Temple's bound for He₄H⁸⁺ as a piece of the face-centred cubic lattice

Nuclei 1–5, of charges 2, 2, 2, 2, 1, are fixed at (0,0,0), (0,1,1), (1,0,1), (1,1,2) and (2,2,2), in units of 1.2/√2. An electron in ℝ³, at distances r₁, …, r₅ from them, has H = −½Δ − 2/r₁ − 2/r₂ − 2/r₃ − 2/r₄ − 1/r₅ in atomic units. We enclose its ground energy E from a trial function's mean ⟨H⟩ and variance σ².

Bounds are rounded outwards (lower ones down, upper ones up), and gaps come from the printed numbers. Each basis's ⟨H⟩ and Eckart's numerator are rounded up, and ρ and Eckart's denominator down.

The point group Cs makes the sites within {2,3} equivalent. The distances, which the sums use unrounded, are
site | to 1 | to 2 | to 3 | to 4 | to 5 | others' charge/distance, summed | ⟨H⟩ in its 1s orbital
1 | 0 | 1.2 | 1.2 | 2.08 | 2.94 | 4.64 | −6.54
2 | 1.2 | 0 | 1.2 | 1.2 | 2.08 | 5.48 | −7.34
4 | 2.08 | 1.2 | 1.2 | 0 | 1.2 | 5.13 | −7.01
5 | 2.94 | 2.08 | 2.08 | 1.2 | 0 | 4.27 | −4.34

The ground state has no node, so the group leaves it unchanged, and all trial functions below are invariant too. If ρ is at most the next level of that symmetry, then ⟨(H−E)(H−ρ)⟩ ≥ 0, so E ≥ ⟨H⟩ − σ²/(ρ − ⟨H⟩) once ⟨H⟩ < ρ. Birman–Schwinger with N Sturmian shells on each of the 5 sites and a bounded tail certifies these floors under the first three such levels:
N | lowest | second | third | time
2 | −10.1 | −9.48 | −9.15 | 30 ms
4 | −8.49 | −7.10 | −6.12 | 30 ms
6 | −8.35 | −6.81 | −5.62 | 70 ms
8 | −8.32 | −6.75 | −5.51 | 0.3 s
11 | −8.302 | −6.723 | −5.461 | 3.2 s
So take ρ = −6.73.

As a first trial function u, add up
5e^(−4r₁²);
2e^(−0.5rᵢ²) + 10e^(−4rᵢ²) for i = 2,3;
e^(−0.5r₄²) + 7e^(−4r₄²).
With T = −½Δ and V = T − H, normalized u has ⟨T⟩ = 1.76, ⟨V⟩ = 9.57, ‖Tu‖² = 12.80, 2⟨Tu,Vu⟩ = 51.37 and ⟨V²⟩ = 107.71. So ⟨H⟩ is in [−7.81, −7.80] and σ² = ‖Hu‖² − ⟨H⟩² ≈ 12.80 − 51.37 + 107.71 − 60.88, from unrounded integrals, is at most 8.26, which gives E ≥ −7.81 − 8.26/1.07 ≥ −15.6.

Now give each site Gaussians with exponents 0.1×2.5ʲ, j = 0–31 for s, 1–10 for p, 1–6 for d and 2–4 for f, and keep their combinations of that symmetry; the interval integrals take 8.4 s. Temple uses the Ritz vector, and Lehmann's bound is Temple's maximized over the basis, which grows in j or in angular momentum, whichever gives the smaller σ². The split is the percentage of σ² within 0.06 of a site, from 0.06 to 0.6, and beyond 0.6 (uncertified).
basis | size | ⟨H⟩ | σ² ≤ | split | Temple | Lehmann | its gap/(−E)
s, j≤3 | 16 | −7.953 | 6.72 | 35/52/13 | −13.45 | −13.04 | 61%
s, j≤6 | 28 | −8.144 | 4.56 | 70/20/10 | −11.37 | −10.92 | 33%
s, j≤10 | 44 | −8.151 | 1.68 | 44/29/27 | −9.34 | −9.20 | 13%
sp, j≤10 | 134 | −8.288 | 0.737 | 91/6/3 | −8.77 | −8.74 | 5.5%
sp, j≤15 | 154 | −8.2888 | 0.139 | 53/30/17 | −8.378 | −8.368 | 0.96%
sp, j≤20 | 174 | −8.2888 | 0.0743 | 13/56/31 | −8.337 | −8.328 | 0.47%
spd, j≤20 | 258 | −8.29231 | 0.0133 | 59/28/13 | −8.3009 | −8.2993 | 0.084%
spd, j≤25 | 278 | −8.29231 | 0.00723 | 24/52/24 | −8.2970 | −8.2952 | 0.035%
spdf, j≤25 | 335 | −8.292422 | 0.00164 | 57/26/17 | −8.29348 | −8.29318 | 0.0091%
spdf, j≤31 | 359 | −8.292422 | 0.000949 | 26/45/29 | −8.29303 | −8.29275 | 0.0040%
In the last row Temple's bound is 0.000949/1.56 ≈ 0.00061 under ⟨H⟩, and beats the Sturmian floor −8.302.

Raising the top exponent from 954 to 93132 divides σ² by 5.3 and lifts Temple's bound by 0.39, while the unrounded ⟨H⟩ moves by 3×10⁻⁵. A missing cusp costs variance in proportion to (charge × ψ)² at the site. The best ψ has |ψ| = 0.52 at {1}, |ψ| = 1.1 at {2,3}, |ψ| = 0.72 at {4} and |ψ| = 0.043 at {5}, which, counting every site, predicts shares of 8%, 75%, 16% and <1%; within 0.06 of the sites, the row sp, j≤10 has 9%, 74%, 17% and <1%.

Leaving out some of the 359 functions moves the two unrounded bounds as follows:
left out | ⟨H⟩ rises by | Lehmann falls by
j>10 | 2.6×10⁻⁵ | 0.41
exponents up to 0.25 | 1.3×10⁻⁶ | 1.1×10⁻⁵
p | 0.0047 | 0.065
d | 0.0028 | 0.025
f | 0.00011 | 0.0020
those on {1} | 0.020 | 0.010
those on {2,3} | 0.17 | 0.90
those on {4} | 0.035 | 0.016
those on {5} | 5.6×10⁻⁵ | 0.00068

The second level's floor from N = 2, −9.48, is under E itself and can't serve as ρ. With ρ = −7.1 from N = 4, Temple's last gap would be 0.00080 in place of 0.00061. Lehmann's method with two levels under ρ = −5.47 gives E ≥ −8.29261. Its floor for the second level of this symmetry, with the second Ritz value, puts that level in [−6.70589, −6.70566], which is [1.58653, 1.58695] above E. By Eckart's inequality, at most (⟨H⟩ − E)/(ρ − E) ≤ 0.00019/1.56 ≤ 0.00013 of the last Ritz vector's squared norm lies outside the true state. Altogether −8.29261 ≤ E ≤ −8.292422.